Two unequal rooms joined by two doors

The hard box 0 < x < 7, 0 < y < 5 has a thin hard wall at x = 5, open for 1 < y < 2 and 3 < y < 4. Bound the lowest levels of the continuum −∇².

Bounds, including those on the lowest level's shift, are rounded outwards (lower ones down, upper ones up). Gaps, percentages and the shift come from the printed numbers.

Without the wall, the first levels are 74π²/1225 = 0.5962 and 149π²/1225 = 1.200. With the doors shut, the first is 2π²/25 = 0.78957. At energy E, the mode sin qy with q = mπ/5 has κ = √(q² − E), and with unit value at the wall and zero at both ends, its slope drops there by D = κ(coth 5κ + coth 2κ).

Weinstein's method lowers the levels by relaxing ψ = 0 on the wall to the single condition ∫gψ dy = 0. Take g = 2 on (0, 0.75), 9 on (0.75, 1), 12 on (2, 2.25), 7 on (2.25, 2.75), 12 on (2.75, 3), 9 on (4, 4.25) and 2 on (4.25, 5), so that G = ∫g sin qy dy = [2 + 7 cos(3q/4) − 9 cos(q) + 12 cos(2q) − 5 cos(9q/4) + 5 cos(11q/4) − 12 cos(3q) + 9 cos(4q) − 7 cos(17q/4) − 2 cos(5q)]/q. At E = 0.769:

m | κ | D | G | G²/D ≤
1 | 0.611732i | −7.138 | 12.357 | −21.39
3 | 1.6685 | 3.341 | −1.657 | 0.83
5 | 3.0167 | 6.033 | 9.240 | 14.16
7 | 4.310 | 8.620 | −3.359 | 1.31
9 | 5.586 | 11.17 | −3.427 | 1.06
11 | 6.856 | 13.71 | 1.893 | 0.27
13 | 8.121 | 16.24 | −0.604 | 0.03
15 | 9.384 | 18.77 | 6.681 | 2.38
17 | 10.645 | 21.29 | −1.553 | 0.12
19 | 11.906 | 23.81 | −1.177 | 0.06

The modes that the table skips have G = 0. The later terms add at most 0.88, for a total of at most −0.29. A negative total means that the constraint removes the one level below E, so λ₁ ≥ 0.769. From above, let ψ solve −∇²ψ = Eψ in each room. Across the doors it is piecewise linear, with 0 at the ends and 1 at 1.5 and 1 at 3.5. Its transform is F = [−2 sin(q) + 4 sin(3q/2) − 2 sin(2q) − 2 sin(3q) + 4 sin(7q/2) − 2 sin(4q)]/q². At E = 0.777:

m | κ | D | F | F²D ≤
1 | 0.618236i | −12.038 | 0.8024 | −7.750
3 | 1.6662 | 3.337 | 0.287 | 0.275
5 | 3.0154 | 6.031 | −0.8106 | 3.963
7 | 4.309 | 8.618 | 0.2029 | 0.355
9 | 5.586 | 11.17 | 0.395 | 1.743
11 | 6.855 | 13.710 | −0.26435 | 0.959
13 | 8.120 | 16.24 | −0.059 | 0.057
15 | 9.383 | 18.77 | 0.090 | 0.153
17 | 10.645 | 21.29 | −0.009 | 0.002
19 | 11.905 | 23.81 | −0.002 | 0.001

The modes that the table skips have F = 0. The later terms add at most 0.210, for a total of at most −0.032. This has the sign of ∫|∇ψ|² − Eψ², so λ₁ ≤ 0.777. With several functions of each kind the sums become matrices, whose negative eigenvalues count the levels. The first row below starts afresh, with a constant g on each piece of wall and a single hat function in each door, and later rows subdivide these, most finely near the wall's tips.

functions g, ψ | λ₁ | λ₂ | λ₃ | λ₄ | λ₁'s gap/shift | time
3, 2 | 0.764 to 0.777 | 1.832 to 1.913 | 1.909 to 1.955 | 2.50 to 2.67 | 73% | 0.2 s
10, 6 | 0.7694 to 0.7741 | 1.866 to 1.896 | 1.942 to 1.951 | 2.563 to 2.623 | 26% | 0.2 s
20, 14 | 0.7710 to 0.7723 | 1.877 to 1.885 | 1.945 to 1.948 | 2.583 to 2.599 | 7.3% | 0.3 s
44, 34 | 0.771562 to 0.771651 | 1.880 to 1.882 | 1.946 to 1.947 | 2.590 to 2.592 | 0.50% | 0.7 s

The shift of λ₁ from the shut room is 0.01791 to 0.01801, and the table divides by the first. That is 9.3% of what removing the wall would give, with 40% of it open.